A lower bound from an effective Hamiltonian: 4 electrons in 4 orbitals of the molecule BC1=NC1 with its C2–N bond stretched to 2.10 Å

The molecule C₂H₄BN (SMILES BC1=NC1, with its heavy atoms numbered from the left), with its C2–N bond stretched from 1.26 to 2.10 Å. Bond lengths in Å: B–C2 1.42. We keep 4 electrons in 4 delocalized RHF/6-31G orbitals, named by their main parts, and freeze the other 24. Filled in the mean field: 1 = π(B–C2) + p(N), 2 = π(B–C2) − p(N). Empty: 3 = p(C2) − p′(N), 4 = p(C2) + p′(N).
H = Σ h_pq E_pq + ½ Σ (pq|rs) (E_pq E_rs − δ_qr E_ps), where E_pq = a†_p↑ a_q↑ + a†_p↓ a_q↓. It is defined by these rounded integrals, in millihartree, with h_pq = h_qp and (pq|rs) = (qp|rs) = (rs|pq). Any others are small, and are set to zero.
h11 = −1537, h22 = −1369, h33 = −1431, h44 = −1363, h12 = 62, h13 = 26, h14 = −16, h23 = 59, h24 = −56, h34 = 143
(11|11) = 573, (11|22) = 301, (11|33) = 425, (11|44) = 408, (22|22) = 431, (22|33) = 368, (22|44) = 391, (33|33) = 456, (33|44) = 457, (44|44) = 476
(12|12) = 66, (13|13) = 21, (14|14) = 16, (23|23) = 25, (24|24) = 27, (34|34) = 191
(11|12) = −111, (11|13) = −28, (11|14) = 5, (11|23) = −36, (11|24) = 41, (11|34) = −153, (22|12) = 49, (22|13) = 15, (22|14) = −8, (22|23) = 24, (22|24) = −24, (22|34) = 72, (33|12) = −25, (33|13) = −7, (33|14) = 3, (33|23) = −9, (33|24) = 15, (33|34) = −37, (44|12) = −10, (44|13) = −3, (44|14) = −2, (44|23) = −9, (44|24) = 1, (44|34) = −5
(12|13) = 12, (12|14) = 1, (12|23) = 27, (12|24) = −27, (12|34) = 90, (13|14) = −14, (13|23) = 4, (13|24) = 1, (13|34) = 26, (14|23) = 6, (14|24) = 1, (14|34) = −6, (23|24) = −5, (23|34) = 45, (24|34) = −46

The aim is a lower bound on the lowest singlet level from a small matrix. The search is for the few configurations that have to be treated exactly. The exact low levels and their states were computed first, by diagonalization. No proof relies on them, but they were used to pose the problem, and help to choose where to start, which bounds to try or keep and when to stop. A ket such as |u2d0⟩ is the normalized, spin-adapted configuration with those occupations n1, n2, …, where u and d are single electrons that raise and lower the running spin by ½ (Condon–Shortley phases, creators in orbital order). Numbers are shown rounded, so 0.00 need not be exactly zero, and bounds are rounded outwards. Any number whose inputs aren't all shown comes from unrounded values, and a list of the lowest or largest may stop within a tie.

Setting up
E₁ ≤ E₂ ≤ … are the levels of H on the 20 singlet configurations of 4 electrons.
Measure energies from ⟨2200|H|2200⟩ = 2h11 + 2h22 + (11|11) + (22|22) + 4(11|22) − 2(12|12) = −2·1537 − 2·1369 + 573 + 431 + 4·301 − 2·66 = −3736. The mean field of |2200⟩, F_pq = h_pq + Σ_r n_r [(pq|rr) − ½(pr|rq)], has F11 = −428, F22 = −402, F33 = 109 and F44 = 192, with the rest at most 1 in size.
The lowest diagonal energies:
  |2200⟩ at 0
  ⟨u2d0|H|u2d0⟩ = F33 − F11 − (11|33) + 2(13|13) = 109 + 428 − 425 + 2·21 = 154
  |uudd⟩ at 173.5
  ⟨2ud0|H|2ud0⟩ = F33 − F22 − (22|33) + 2(23|23) = 109 + 402 − 368 + 2·25 = 193
  ⟨u20d|H|u20d⟩ = F44 − F11 − (11|44) + 2(14|14) = 192 + 428 − 408 + 2·16 = 244
  |2u0d⟩ at 257

Round 1
Gershgorin's theorem, with positive weights w, comes from a square (w_g c_f ± w_f c_g)² in the amplitudes of each two coupled configurations. Outside a chosen model space, it puts H above the diagonal matrix G_f = H_ff − R_f/w_f, with R_f = Σ |H_fg| w_g over the others outside. If the model space has m configurations, then by min-max level m + 1 is at least the lowest row G_f.
Take |2200⟩ as the model space. To reach a target t, start at w = 1 and keep raising each weight to the first whole number above R_f/(H_ff − t).
Take the target t = −670, the best for the fold below of ten that were tried, each raised by bisection as far as limited weights allow. Five rows fall short, the worst needing 1117/1001 = 1.1 for |ud20⟩, 1466/1268.5 = 1.2 for |udud⟩ and 1722/1419 = 1.2 for |02ud⟩. The weights settle at 8 for |0220⟩ and |02ud⟩; 7 for |ud20⟩, |ud02⟩, |udud⟩ and |0202⟩; 2 to 6 for 13 more. For example:
  |0220⟩: 445 − (360.6·8 to |02ud⟩ + 191·7 to |0202⟩ + 3654 to 11 others)/8 = −539.5
Let i and j run over a model space, and on the span of the other configurations let H be at least a diagonal matrix with entries b_f > e. Completing the square in their amplitudes folds them into the effective Hamiltonian M_ij = H_ij − Σ_f H_if H_fj/(b_f − e) (Löwdin's partitioning). As H − e has no more negative eigenvalues than M − e, and M falls as e rises, level k is at least the lesser of e and M's k-th eigenvalue.
Fold into |2200⟩, with b_f = G_f and e = −672. This e is a round value near the best one, which was found numerically. The largest terms:
  |2020⟩: coupling 25; H_ff = 487, b_f − e = 157
  |2002⟩: coupling 27; H_ff = 585, b_f − e = 138
  |0220⟩: coupling 21; H_ff = 445, b_f − e = 133
  |02ud⟩: coupling −20; H_ff = 749, b_f − e = 17
Then:
  M11 = 0 − 20²/17 − 27²/138 − 25²/157 − … = −40.8
So E₁ ≥ −672.
A configuration with the coupling v to M's eigenvector costs the bound v²/(b_f − e), against a second-order estimate of v²/(H_ff − e). Moving it into the model space should save about the difference, but moving in a low configuration may instead raise every b_f.
Candidates:
  |2002⟩: H_ff = 585, v = 27, cost 5.3, estimate 0.58
  |0220⟩: H_ff = 445, v = 21, cost 3.3, estimate 0.39
  |02ud⟩: H_ff = 749, v = −20, cost 23, estimate 0.28
Moving in each one, with a new scan of the targets for each, but keeping equal weights where they do nearly as well:
  |2002⟩, with t = −620: E₁ ≥ −630
  |0220⟩, with t = 0.4 H_ff − 680: E₁ ≥ −650
  |02ud⟩, with equal weights: E₁ ≥ −786

Round 2
Take |2200⟩ and |2002⟩ as the model space.
Take the target t = −620. Four rows fall short, the worst needing 1117/951 = 1.2 for |ud20⟩, 1228/1065 = 1.2 for |0220⟩ and 1722/1369 = 1.3 for |02ud⟩. The weights settle at 8 for |02ud⟩; 7 for |ud20⟩ and |0220⟩; 6 for |ud02⟩, |udud⟩ and |0202⟩; 2 to 5 for 12 more. For example:
  |02ud⟩: 749 − (360.6·7 to |0220⟩ + 406·6 to |0202⟩ + 5155 to 14 others)/8 = −515
Fold into |2200⟩ and |2002⟩, with b_f = G_f and e = −630. The largest terms:
  |2020⟩: couplings 25, 191; H_ff = 487, b_f − e = 216
  |20ud⟩: couplings −7.1, −218; H_ff = 718, b_f − e = 182
  |udud⟩: couplings −7, 179; H_ff = 598.5, b_f − e = 75
  |ud02⟩: couplings −1.4, −99; H_ff = 502, b_f − e = 104
  |0202⟩: couplings 16, 66; H_ff = 689, b_f − e = 29
Then:
  M11 = 0 − 21²/15 − 16²/29 − 20²/115 − … = −47.1
  M22 = 585 − 179²/75 − 218²/182 − 191²/216 − … = −623.1
  M12 = 27 − 16·66/29 − 25·191/216 + 7·179/75 + … = −26.6
M's lower triangle:
  |2200⟩: −47.1
  |2002⟩: −26.6, −623.1
Its eigenvalues are −624.3 and −45.9. So E₁ ≥ −630.
The eigenvector for E₁ is (0.05, 1.00). Candidates:
  |20ud⟩: H_ff = 718, v = −218, cost 261, estimate 35
  |udud⟩: H_ff = 598.5, v = 178, cost 422, estimate 26
  |0220⟩: H_ff = 445, v = 0.97, cost 0.064, estimate 0.001
  |02ud⟩: H_ff = 749, v = −0.91, cost 0.007, estimate 0.001
  |0202⟩: H_ff = 689, v = 67, cost 153, estimate 3.4
Moving in each pair, with a new scan of the targets for each:
  |20ud⟩ and |udud⟩, with t = −460: E₁ ≥ −546
  |20ud⟩ and |0220⟩, with t = 0.3 H_ff − 470: E₁ ≥ −547
  |20ud⟩ and |02ud⟩, with t = 0.7 H_ff − 570: E₁ ≥ −547
  |20ud⟩ and |0202⟩, with t = 0.3 H_ff − 490: E₁ ≥ −543
  |udud⟩ and |0220⟩, with t = 0.4 H_ff − 520: E₁ ≥ −524
  |udud⟩ and |02ud⟩, with t = 0.8 H_ff − 590: E₁ ≥ −551
  |udud⟩ and |0202⟩, with t = 0.5 H_ff − 580: E₁ ≥ −523
  |0220⟩ and |02ud⟩, with t = −330: E₁ ≥ −488
  |0220⟩ and |0202⟩, with t = 0.6 H_ff − 620: E₁ ≥ −559
  |02ud⟩ and |0202⟩, with t = 0.4 H_ff − 480: E₁ ≥ −517

Round 3
Take |2200⟩, |2002⟩, |0220⟩ and |02ud⟩ as the model space.
Take the target t = −330. Five rows fall short, the worst needing 862/661 = 1.3 for |ud20⟩, 930/832 = 1.1 for |ud02⟩ and 1004/928.5 = 1.1 for |udud⟩. The weights settle at 6 for |ud20⟩; 5 for |u2d0⟩, |2ud0⟩, |2020⟩, |ud02⟩, |udud⟩ and |20ud⟩; 2 to 4 for 9 more. For example:
  |ud20⟩: 331 − (191·5 to |ud02⟩ + 179·5 to |20ud⟩ + 2058 to 12 others)/6 = −320
Fold into |2200⟩, |2002⟩, |0220⟩ and |02ud⟩, with b_f = G_f and e = −488. The largest terms:
  |2020⟩: couplings 25, 191, 66, 0; H_ff = 487, b_f − e = 181
  |20ud⟩: couplings −7.1, −218, 0, 66; H_ff = 718, b_f − e = 179
  |udud⟩: couplings −7, 179, 179, 104; H_ff = 598.5, b_f − e = 265
  |ud02⟩: couplings −1.4, −99, 0, 179; H_ff = 502, b_f − e = 176
  |0202⟩: couplings 16, 66, 191, 406; H_ff = 689, b_f − e = 360
  |0u2d⟩: couplings 0, 0, −134, −157; H_ff = 450, b_f − e = 178
Then:
  M11 = 0 − 25²/181 − 16²/360 − 8.7²/163 − … = −5.3
  M22 = 585 − 218²/179 − 191²/181 − 179²/265 − … = −112.0
  M33 = 445 − 179²/265 − 134²/178 − 191²/360 − … = 19.5
  M44 = 749 − 406²/360 − 179²/176 − 174²/168 − … = −393.7
  M34 = 360.6 − 191·406/360 − 134·157/178 − 81·174/168 + … = −184.1
M's lower triangle:
  |2200⟩: −5.32
  |2002⟩: −7.6, −112.0
  |0220⟩: 10.6, −249.3, 19.5
  |02ud⟩: −25.4, 19.3, −184.1, −393.7
Its eigenvalues are −483.1, −255.4, −5.55 and 252.5. So E₁ ≥ −488.
The eigenvector for E₁ is (0.04, 0.25, 0.44, 0.86). Candidates:
  |20ud⟩: H_ff = 718, v = 1.9, cost 0.020, estimate 0.003
  |ud20⟩: H_ff = 331, v = 185, cost 204, estimate 42
  |0202⟩: H_ff = 689, v = 451, cost 565, estimate 173
  |0u2d⟩: H_ff = 450, v = −194, cost 212, estimate 40
Moving in each pair, with a new scan of the targets for each, but keeping equal weights where they do nearly as well:
  |20ud⟩ and |ud20⟩, with equal weights: E₁ ≥ −379
  |20ud⟩ and |0202⟩, with t = 0.5 H_ff − 340: E₁ ≥ −340
  |20ud⟩ and |0u2d⟩, with t = 0.6 H_ff − 380: E₁ ≥ −351
  |ud20⟩ and |0202⟩, with equal weights: E₁ ≥ −419
  |ud20⟩ and |0u2d⟩, with t = 0.6 H_ff − 420: E₁ ≥ −387
  |0202⟩ and |0u2d⟩, with t = 0.4 H_ff − 420: E₁ ≥ −389

Round 4
Take |2200⟩, |2002⟩, |0220⟩, |02ud⟩, |20ud⟩ and |0202⟩ as the model space.
Take the target t = 0.5 H_ff − 340. Six rows fall short, the worst needing 479/417 = 1.1 for |u2d0⟩, 683/505.5 = 1.4 for |ud20⟩ and 707/639 = 1.1 for |udud⟩. The weights settle at 24 for |ud20⟩; 20 for |u2d0⟩ and |ud02⟩; 19 for |u20d⟩ and |udud⟩; 18 for |2ud0⟩ and |2020⟩; 8 to 16 for 7 more. For example:
  |ud20⟩: 331 − (191·20 to |ud02⟩ + 146·18 to |2020⟩ + 5597 to 11 others)/24 = −171
Fold into |2200⟩, |2002⟩, |0220⟩, |02ud⟩, |20ud⟩ and |0202⟩, with b_f = 0.5 H_ff − 340 and e = −340. The largest terms:
  |2ud0⟩: couplings −1.4, −65, −17, −1, 85, 0; H_ff = 193, b_f − e = 96.5
  |2020⟩: couplings 25, 191, 66, 0, −263, 0; H_ff = 487, b_f − e = 243.5
  |ud20⟩: couplings −5.7, 0, 81, 174, 179, 0; H_ff = 331, b_f − e = 165.5
  |udud⟩: couplings −7, 179, 179, 104, −122, 174; H_ff = 598.5, b_f − e = 299
  |ud02⟩: couplings −1.4, −99, 0, 179, 174, 127; H_ff = 502, b_f − e = 251
  |0u2d⟩: couplings 0, 0, −134, −157, −12, −64; H_ff = 450, b_f − e = 225
  |0ud2⟩: couplings 0, 17, 65, 154, −1, 157; H_ff = 557, b_f − e = 278.5
Then:
  M11 = 0 − 25²/243.5 − 8.7²/87 − 5.7²/165.5 − … = −3.9
  M22 = 585 − 191²/243.5 − 179²/299 − 65²/96.5 − … = 213.3
  M33 = 445 − 179²/299 − 134²/225 − 81²/165.5 − … = 148.7
  M44 = 749 − 174²/165.5 − 179²/251 − 157²/225 − … = 188.8
  M25 = −217.8 + 191·263/243.5 + 179·122/299 + 99·174/251 + … = 218.1
M's lower triangle:
  |2200⟩: −3.9
  |2002⟩: 9.8, 213.3
  |0220⟩: 20.5, −194.9, 148.7
  |02ud⟩: −11.1, −9.5, 62.35, 188.8
  |20ud⟩: 26.2, 218.1, 60.4, −229.44, −88.6
  |0202⟩: 19.9, 4.7, 16.3, 122.3, −31.2, 405.4
Its lowest eigenvalues are −337.2, −13.3, 74.6, 211.6 and 400.1. So E₁ ≥ −340.

A trial state for E₁
Let ψ be the normalized lowest state in a trial space of selected configurations, with the mean μ (an upper bound), the residual r = (H − μ)ψ and the variance σ² = |r|². Select |2200⟩, |2002⟩, |0220⟩, |02ud⟩, |20ud⟩ and |0202⟩. Then μ = −6.4 and σ² = 1390. Here ψ = 0.99|2200⟩ − 0.11|0220⟩ + 0.11|02ud⟩ − 0.05|0202⟩ − 0.04|2002⟩ − 0.01|20ud⟩.

Result
So E₁ lies in [−340, −6.4], a window of 333.6. Diagonalization gives E₁ = −12.9 and E₂ = −1 (computed).

A second case: 4 electrons in 4 orbitals of the molecule BC1=NC1 with its C2–N bond stretched to 1.70 Å

The molecule C₂H₄BN (SMILES BC1=NC1, with its heavy atoms numbered from the left), with its C2–N bond stretched from 1.26 to 1.70 Å. We keep 4 electrons in 4 localized RHF/6-31G orbitals, and freeze the other 24. Filled in the mean field: 1 = p(C2) + p(N), 2 = p(N). Empty: 3 = p(C2), 4 = σ*(C2–N).
Now H has these integrals:
h11 = −1676, h22 = −1646, h33 = −1382, h44 = −1510, h14 = 140, h23 = 40
(11|11) = 478, (11|22) = 362, (11|33) = 460, (11|44) = 459, (22|22) = 554, (22|33) = 350, (22|44) = 524, (33|33) = 567, (33|44) = 424, (44|44) = 630
(12|12) = 14, (13|13) = 18, (14|14) = 116, (23|23) = 72, (24|24) = 24, (34|34) = 19
(11|14) = 47, (11|23) = 31, (22|14) = −99, (22|23) = −97, (33|14) = 78, (33|23) = 72, (44|14) = −82, (44|23) = −57
(12|13) = 6, (12|24) = −12, (12|34) = 12, (13|24) = 7, (13|34) = 11, (14|23) = 73, (24|34) = −5

The aim is a lower bound on the lowest singlet level of one symmetry from a small matrix. The search is for the few configurations that have to be treated exactly. Again the exact levels and states were used to pose the problem, and help to choose the symmetry, where to start, which bounds to try or keep and when to stop.

Setting up
Every term of H conserves the parity of n2 + n3. E₁ ≤ E₂ ≤ … are the levels of H on the 12 singlet configurations of 4 electrons with n2 + n3 even.
Measure energies from ⟨2200|H|2200⟩ = 2h11 + 2h22 + (11|11) + (22|22) + 4(11|22) − 2(12|12) = −2·1676 − 2·1646 + 478 + 554 + 4·362 − 2·14 = −4192. The mean field of |2200⟩ has F11 = −488, F22 = −382, F33 = 148 and F44 = 316, with the rest at most 1 in size.
The lowest diagonal energies:
  |2200⟩ at 0
  ⟨2ud0|H|2ud0⟩ = F33 − F22 − (22|33) + 2(23|23) = 148 + 382 − 350 + 2·72 = 324 (p(N) → p(C2))
  |udud⟩ at 475
  ⟨0220|H|0220⟩ = 2F33 − 2F11 + (11|11) + (33|33) − 4(11|33) + 2(13|13) = 2·148 + 2·488 + 478 + 567 − 4·460 + 2·18 = 513
  |2002⟩ at 532

Round 1
Take |2200⟩ as the model space.
Take the target t = 0.3 H_ff − 370, the best for the fold below of ten that were tried, each raised by bisection as far as limited weights allow. Four rows fall short, the worst needing 974/597 = 1.6 for |2ud0⟩, 961/817 = 1.2 for |uudd⟩ and 1304/1150.5 = 1.1 for |u02d⟩. The weights settle at 34 for |2ud0⟩; 24 for |uudd⟩ and |2020⟩; 23 for |u02d⟩; 20 for |udud⟩; 18 for |u20d⟩; 13 for |0ud2⟩; 12 for |0022⟩; 10 for |0202⟩; 4 for |0220⟩ and |2002⟩. For example:
  |2ud0⟩: 324 − (237.6·24 to |2020⟩ + 189.8·24 to |uudd⟩ + 10022 to 6 others)/34 = −272.5
Fold into |2200⟩, with b_f = 0.3 H_ff − 370 and e = −295. This e is a round value near the best one, which was found numerically. The largest terms:
  |2020⟩: coupling 72; H_ff = 925, b_f − e = 202.5
  |uudd⟩: coupling 114; H_ff = 639, b_f − e = 117
  |udud⟩: coupling −80; H_ff = 475, b_f − e = 67.5
  |0202⟩: coupling 116; H_ff = 1112, b_f − e = 259
Then:
  M11 = 0 − 114²/117 − 80²/67.5 − 116²/259 − … = −295.5
So E₁ ≥ −295.5.
Candidates:
  |2ud0⟩: H_ff = 324, v = −1.4, cost 0.090, estimate 0.003
  |uudd⟩: H_ff = 639, v = 114, cost 112, estimate 14
  |udud⟩: H_ff = 475, v = −80, cost 95, estimate 8.3
Moving in each one, with a new scan of the targets for each:
  |2ud0⟩, with t = 80: E₁ ≥ −249
  |uudd⟩, with t = −110: E₁ ≥ −196
  |udud⟩, with t = 0.2 H_ff − 230: E₁ ≥ −230

Round 2
Take |2200⟩ and |uudd⟩ as the model space.
Take the target t = −110. One row falls short, needing 784/434 = 1.8 for |2ud0⟩. The weights settle at 7 for |2ud0⟩; 4 for |udud⟩, |u20d⟩, |2020⟩ and |u02d⟩; 3 for |0ud2⟩; 2 for |0202⟩ and |0022⟩; 1 elsewhere. For example:
  |2ud0⟩: 324 − (238·4 to |2020⟩ + 142·4 to |udud⟩ + 1456 to 5 others)/7 = −101
Fold into |2200⟩ and |uudd⟩, with b_f = G_f and e = −196. The largest terms:
  |2ud0⟩: couplings −1.4, 190; H_ff = 324, b_f − e = 95
  |2020⟩: couplings 72, 126; H_ff = 925, b_f − e = 120
  |udud⟩: couplings −80, −126; H_ff = 475, b_f − e = 156
  |u02d⟩: couplings 0, 98; H_ff = 1115, b_f − e = 202
  |0202⟩: couplings 116, 126; H_ff = 1112, b_f − e = 407
Then:
  M11 = 0 − 72²/120 − 80²/156 − 116²/407 − … = −120.1
  M22 = 639 − 190²/95 − 126²/120 − 126²/156 − … = −151.7
  M12 = 114.3 − 72·126/120 − 80·126/156 − 116·126/407 + … = −57.0
M's lower triangle:
  |2200⟩: −120.1
  |uudd⟩: −57.0, −151.7
Its eigenvalues are −195.05 and −76.8. So E₁ ≥ −196.
The eigenvector for E₁ is (0.61, 0.80). Candidates:
  |2ud0⟩: H_ff = 324, v = 150, cost 237, estimate 43
  |2020⟩: H_ff = 925, v = 144.2, cost 173, estimate 19
  |udud⟩: H_ff = 475, v = −149, cost 143, estimate 33
Moving in each pair, with a new scan of the targets for each:
  |2ud0⟩ and |2020⟩, with t = 0.2 H_ff + 190: E₁ ≥ −77.6
  |2ud0⟩ and |udud⟩, with t = 310: E₁ ≥ −85.3
  |2020⟩ and |udud⟩, with t = 140: E₁ ≥ −129.8

Round 3
Take |2200⟩, |uudd⟩, |2ud0⟩ and |2020⟩ as the model space.
Take the target t = 0.2 H_ff + 190. Two rows fall short, needing 308/190 = 1.6 for |udud⟩ and 495/272 = 1.8 for |u20d⟩. The weights settle at 39 for |u20d⟩; 34 for |udud⟩; 21 for |0202⟩; 20 for |0ud2⟩; 17 for |u02d⟩; 12 for |0022⟩; 11 for |0220⟩; 10 for |2002⟩. For example:
  |u20d⟩: 577 − (181·21 to |0202⟩ + 139·20 to |0ud2⟩ + 3969 to 4 others)/39 = 306
Fold into |2200⟩, |uudd⟩, |2ud0⟩ and |2020⟩, with b_f = 0.2 H_ff + 190 and e = −77.6. The largest terms:
  |u20d⟩: couplings 1.4, −96, 134, 0; H_ff = 577, b_f − e = 383
  |udud⟩: couplings −80, −126, −142, −49; H_ff = 475, b_f − e = 363
  |u02d⟩: couplings 0, 98, 139, 470; H_ff = 1115, b_f − e = 491
  |0202⟩: couplings 116, 126, 0, 0; H_ff = 1112, b_f − e = 490
  |0ud2⟩: couplings 0, 60, 116, 0; H_ff = 1049, b_f − e = 477
  |0022⟩: couplings 0, 114, 0, 116; H_ff = 1263, b_f − e = 520
Then:
  M11 = 0 − 116²/490 − 80²/363 − 24²/374 − … = −47.5
  M22 = 639 − 126²/363 − 126²/490 − 114²/520 − … = 485.4
  M33 = 324 − 142²/363 − 134²/383 − 139²/491 − … = 153.5
  M44 = 925 − 470²/491 − 116²/520 − 49²/363 − … = 441.7
  M34 = 237.6 − 139·470/491 − 142·49/363 + 7.1·19/374 + … = 86.0
M's lower triangle:
  |2200⟩: −47.5
  |uudd⟩: 58.2, 485.43
  |2ud0⟩: −32.4, 130.85, 153.5
  |2020⟩: 59.3, −8.83, 86.0, 441.7
Its eigenvalues are −77.5, 110.6, 458.8 and 541.25. So E₁ ≥ −77.6.
The eigenvector for E₁ is (0.93, −0.16, 0.28, −0.16). Candidates:
  |u20d⟩: H_ff = 577, v = 55, cost 7.8, estimate 4.6
  |udud⟩: H_ff = 475, v = −86, cost 21, estimate 13
  |0202⟩: H_ff = 1112, v = 87, cost 16, estimate 6.4
Moving in each pair, with a new scan of the targets for each, but keeping equal weights where they do nearly as well:
  |u20d⟩ and |udud⟩, with equal weights: E₁ ≥ −67.75
  |u20d⟩ and |0202⟩, with t = 0.4 H_ff + 200: E₁ ≥ −64.82
  |udud⟩ and |0202⟩, with t = 0.4 H_ff + 210: E₁ ≥ −70.04

Round 4
Take |2200⟩, |uudd⟩, |2ud0⟩, |2020⟩, |u20d⟩ and |0202⟩ as the model space.
Take the target t = 0.4 H_ff + 200. Two rows fall short, needing 188/85 = 2.2 for |udud⟩ and 526/469 = 1.1 for |u02d⟩. The weights settle at 16 for |udud⟩; 8 for |u02d⟩; 7 for |0022⟩; 6 for |0220⟩; 5 for |2002⟩; 3 for |0ud2⟩. For example:
  |udud⟩: 475 − (72·8 to |u02d⟩ + 80·7 to |0022⟩ + 193 to 3 others)/16 = 392
Fold into |2200⟩, |uudd⟩, |2ud0⟩, |2020⟩, |u20d⟩ and |0202⟩, with b_f = 0.4 H_ff + 200 and e = −64.82. The largest terms:
  |2002⟩: couplings 24, −12, −7.1, 19, 17, 14; H_ff = 532, b_f − e = 478
  |udud⟩: couplings −80, −126, −142, −49, 71, −49; H_ff = 475, b_f − e = 455
  |u02d⟩: couplings 0, 98, 139, 470, 72, 0; H_ff = 1115, b_f − e = 711
  |0220⟩: couplings 18, −12, −8.5, 14, 16, 19; H_ff = 513, b_f − e = 470
  |0ud2⟩: couplings 0, 60, 116, 0, 139, −235; H_ff = 1049, b_f − e = 684
  |0022⟩: couplings 0, 114, 0, 116, 0, 72; H_ff = 1263, b_f − e = 770
Then:
  M11 = 0 − 80²/454.8 − 24²/478 − 18²/470 = −15.97
  M22 = 639 − 126²/455 − 114²/770 − 98²/711 − … = 567.49
  M33 = 324 − 142²/455 − 139²/711 − 116²/684 − … = 232.49
  M44 = 925 − 470²/711 − 116²/770 − 49²/455 − … = 590.94
  M34 = 237.59 − 139·470/711 − 142·49/455 + 7.1·19/478 + … = 131.00
M's lower triangle:
  |2200⟩: −15.97
  |uudd⟩: 93.15, 567.49
  |2ud0⟩: −25.73, 120.59, 232.49
  |2020⟩: 61.89, 31.72, 131.00, 590.94
  |u20d⟩: 12.40, −97.15, 118.99, −41.08, 529.37
  |0202⟩: 105.95, 123.56, 25.03, −17.25, −126.85, 1018.29
Its lowest eigenvalues are −64.81, 137.12, 513.37, 554.54 and 679.26. So E₁ ≥ −64.82.
The eigenvector for E₁ is (0.92, −0.18, 0.28, −0.14, −0.13, −0.09). Candidates:
  |udud⟩: H_ff = 475, v = −88, cost 17, estimate 14
  |u02d⟩: H_ff = 1115, v = −56.7, cost 4.5, estimate 2.7
  |0220⟩: H_ff = 513, v = 10.5, cost 0.23, estimate 0.19
  |0022⟩: H_ff = 1263, v = −44, cost 2.6, estimate 1.5
Moving in each pair, with a new scan of the targets for each, but keeping equal weights where they do nearly as well:
  |udud⟩ and |u02d⟩, with equal weights: E₁ ≥ −61.01
  |udud⟩ and |0220⟩, with t = 0.6 H_ff + 130: E₁ ≥ −64.29
  |udud⟩ and |0022⟩, with equal weights: E₁ ≥ −61.28
  |u02d⟩ and |0220⟩, with t = 450: E₁ ≥ −61.11
  |u02d⟩ and |0022⟩, with t = 460: E₁ ≥ −61.22
  |0220⟩ and |0022⟩, with t = 440: E₁ ≥ −61.26

Round 5
Take |2200⟩, |uudd⟩, |2ud0⟩, |2020⟩, |u20d⟩, |0202⟩, |udud⟩ and |u02d⟩ as the model space. Equal weights give:
  |0220⟩: 513 − (24 to |0022⟩ + 7.1 to |0ud2⟩) = 481.9
  |2002⟩: 532 − (18 to |0022⟩ + 8.5 to |0ud2⟩) = 505.5
  |0ud2⟩: 1049 − (8.5 to |2002⟩ + 7.1 to |0220⟩ + 4.2 to |0022⟩) = 1029
  |0022⟩: 1263 − (24 to |0220⟩ + 18 to |2002⟩ + 4.2 to |0ud2⟩) = 1217
So E₉ ≥ 481.
Fold into |2200⟩, |uudd⟩, |2ud0⟩, |2020⟩, |u20d⟩, |0202⟩, |udud⟩ and |u02d⟩, with b_f = G_f and e = −61.01. The largest terms:
  |2002⟩: couplings 24, −12, −7.1, 19, 17, 14, 17, −16; H_ff = 532, b_f − e = 567
  |0220⟩: couplings 18, −12, −8.5, 14, 16, 19, 17, −17; H_ff = 513, b_f − e = 543
  |0ud2⟩: couplings 0, 60, 116, 0, 139, −235, −2.1, 134; H_ff = 1049, b_f − e = 1090
  |0022⟩: couplings 0, 114, 0, 116, 0, 72, −80, 287; H_ff = 1263, b_f − e = 1278
Then:
  M11 = 0 − 24²/567 − 18²/543 = −1.61
  M22 = 639 − 114²/1278 − 60²/1090 − 12²/543 − … = 624.94
  M33 = 324 − 116²/1090.2 − 8.5²/543 − 7.1²/567 = 311.44
  M44 = 925 − 116²/1278 − 19²/567 − 14²/543 = 913.47
  M28 = 97.98 − 114·287/1278 − 60·134/1090 − 12·17/543 + … = 64.21
M's lower triangle:
  |2200⟩: −1.61
  |uudd⟩: 115.23, 624.94
  |2ud0⟩: −0.83, 183.11, 311.437
  |2020⟩: 70.73, 116.78, 238.04, 913.47
  |u20d⟩: 0.18, −102.47, 119.665, −0.97, 558.324
  |0202⟩: 114.78, 133.64, 25.45, −7.50, −152.052, 1056.38
  |udud⟩: −81.28, −118.42, −141.42, −42.75, 69.98, −45.96, 468.94
  |u02d⟩: 1.22, 64.21, 124.28, 444.416, 55.867, 13.66, −52.89, 1033.07
Its lowest eigenvalues are −61.00, 133.87, 405.34, 515.25 and 552.645. So E₁ ≥ −61.01.

A trial state for E₁
Select |2200⟩, |uudd⟩, |2ud0⟩, |2020⟩, |u20d⟩, |0202⟩, |udud⟩ and |u02d⟩. Then μ = −58.06 and σ² = 2800. Here ψ = 0.91|2200⟩ + 0.26|2ud0⟩ − 0.18|uudd⟩ + 0.17|udud⟩ − 0.13|u20d⟩ − 0.12|2020⟩ − 0.08|0202⟩ + ….
The largest |r| are 39 on |0022⟩, 27 on |0ud2⟩ and 19 on |2002⟩. A cut on |r| at 10 was tried but passed over, for making a trial state all but exact. Add all above 20, which takes the trial space from eight to 10 configurations. Then μ = −60.0 and σ² = 528.

Result
So E₁ lies in [−61.01, −60], a window of 1.01. Diagonalization gives E₁ = −60.956 and E₂ = 133 (computed).